Bounds along a uniform stretch of NB¹⁰⁺

Two electrons move in the continuum around fixed nuclei: N and B are a distance R apart. In atomic units Ĥ = h₁ + h₂ + 1/r₁₂ + 35/R, with h = −∇²/2 − 7/r_N − 5/r_B, and the last term of Ĥ is the Coulomb energy among the centres. The point group is C∞v, of whose rotations about the z axis only multiples of 45° are used to sort the states. Enclose the lowest singlet and triplet at R = 0.3, 0.5 and 1.25, and the two-electron levels between those sizes.

Bounds are rounded outwards (lower ones down, upper ones up), with a²L rounded down and the tangents' coefficients up. Gaps come from the printed numbers.

Certified lower bounds on the lowest few levels of h are:

R | 1σ | 2σ | 3σ | 1π
0.3 | −42.768 | −23.034 | −13.541 | −15.827
0.5 | −35.177 | −23.803 | −11.805 | −14.035
1.25 | −28.527 | −18.209 | −11.107 | −10.090

The electrons' repulsion is positive, so filling those levels gives a lower bound, called bare. Bazley's bound restores part of the repulsion, by the Cauchy–Schwarz inequality 1/r₁₂ ≥ (Q r₁₂ Q)⁻¹ on a set Q of orbital pairs. Correlated Gaussians give the upper bound. If that lies below Bazley's bound ρ on the next level of the same symmetry (or a later one, if several are treated together), their residual, weighted by the inverse kinetic energy, gives a third lower bound (Temple and Lehmann). The lowest singlet has no node and so is totally symmetric, while for other spins the lower bounds are taken over every symmetry and Gaussians are tried in the likeliest. The leading configurations' weights are uncertified. These first tables omit the Coulomb energy among the centres, and give in brackets the gap to the upper bound as a share of the trial function's mean electron repulsion W.

R | lowest singlet found | W | bare | Bazley | ρ | best enclosure
0.3 | ¹Σ⁺ (1σ)² over 99% | 4.197 | −85.536 | −81.565 (8.3%) | −62.34 | [−81.2165121, −81.2164735] (0.00092%)
0.5 | ¹Σ⁺ (1σ)² 99% | 3.721 | −70.354 | −66.773 (9.1%) | −56.26 | [−66.4350464, −66.4349869] (0.0016%)
1.25 | ¹Σ⁺ (1σ)² over 99% | 4.055 | −57.054 | −53.273 (11%) | −45.91 | [−52.8087230, −52.8086760] (0.0012%)

R | lowest triplet found | W | bare | Bazley | ρ | best enclosure
0.3 | ³Σ⁺ 1σ 2σ over 99% | 2.429 | −65.802 | −63.393 (2.2%) | −54.7 | [−63.338861, −63.338543] (0.013%)
0.5 | ³Σ⁺ 1σ 2σ over 99% | 1.918 | −58.980 | −57.071 (2.3%) | −45.53 | [−57.027306, −57.027202] (0.0054%)
1.25 | ³Σ⁺ 1σ 2σ over 99% | 0.826 | −46.736 | −45.908 (5.2%) | −38.22 | [−45.864902, −45.864674] (0.028%)

R | triplet − singlet with Bazley's bounds | with the best
0.3 | [17.8234735, 18.226457] | [17.8776125, 17.8779691]
0.5 | [9.3639869, 9.745798] | [9.4076809, 9.4078444]
1.25 | [6.9006760, 7.408326] | [6.9437740, 6.9440490]

Scaling lengths by R turns R²Ĥ into a kinetic energy plus R times a fixed potential, so for the total energy R²E is concave. At each size a, adding the centres' unrounded energy gives totals L ≤ E ≤ U. Chords of a²L bound R²E from below, and the trial function, of kinetic energy T, gives the tangent a²T + a(U − T)R from above. U is raised by 0.0001, which covers the rounding of T for R ≥ a/2.

a | singlet [L, U] | T | a²L | tangent | halfway to the next size
0.3 | [35.4501, 35.4503] | 49.0514 | 3.1905 | 4.4147 − 4.0803R | E(0.4) ∈ [12.7, 17.4]
0.5 | [3.5649, 3.5652] | 42.0261 | 0.8912 | 10.5066 − 19.2304R | E(0.875) ∈ [−25, −8]
1.25 | [−24.8088, −24.8085] | 44.6859 | −38.7638 | 69.8218 − 86.8680R | —

a | triplet [L, U] | T | a²L | tangent | halfway to the next size
0.3 | [53.3278, 53.3283] | 51.6663 | 4.7995 | 4.6500 + 0.4986R | E(0.4) ∈ [25.1, 30.0]
0.5 | [12.9726, 12.9729] | 43.7988 | 3.2431 | 10.9497 − 15.4129R | E(0.875) ∈ [−17, −3]
1.25 | [−17.8650, −17.8645] | 36.8518 | −27.9141 | 57.5810 − 68.3953R | —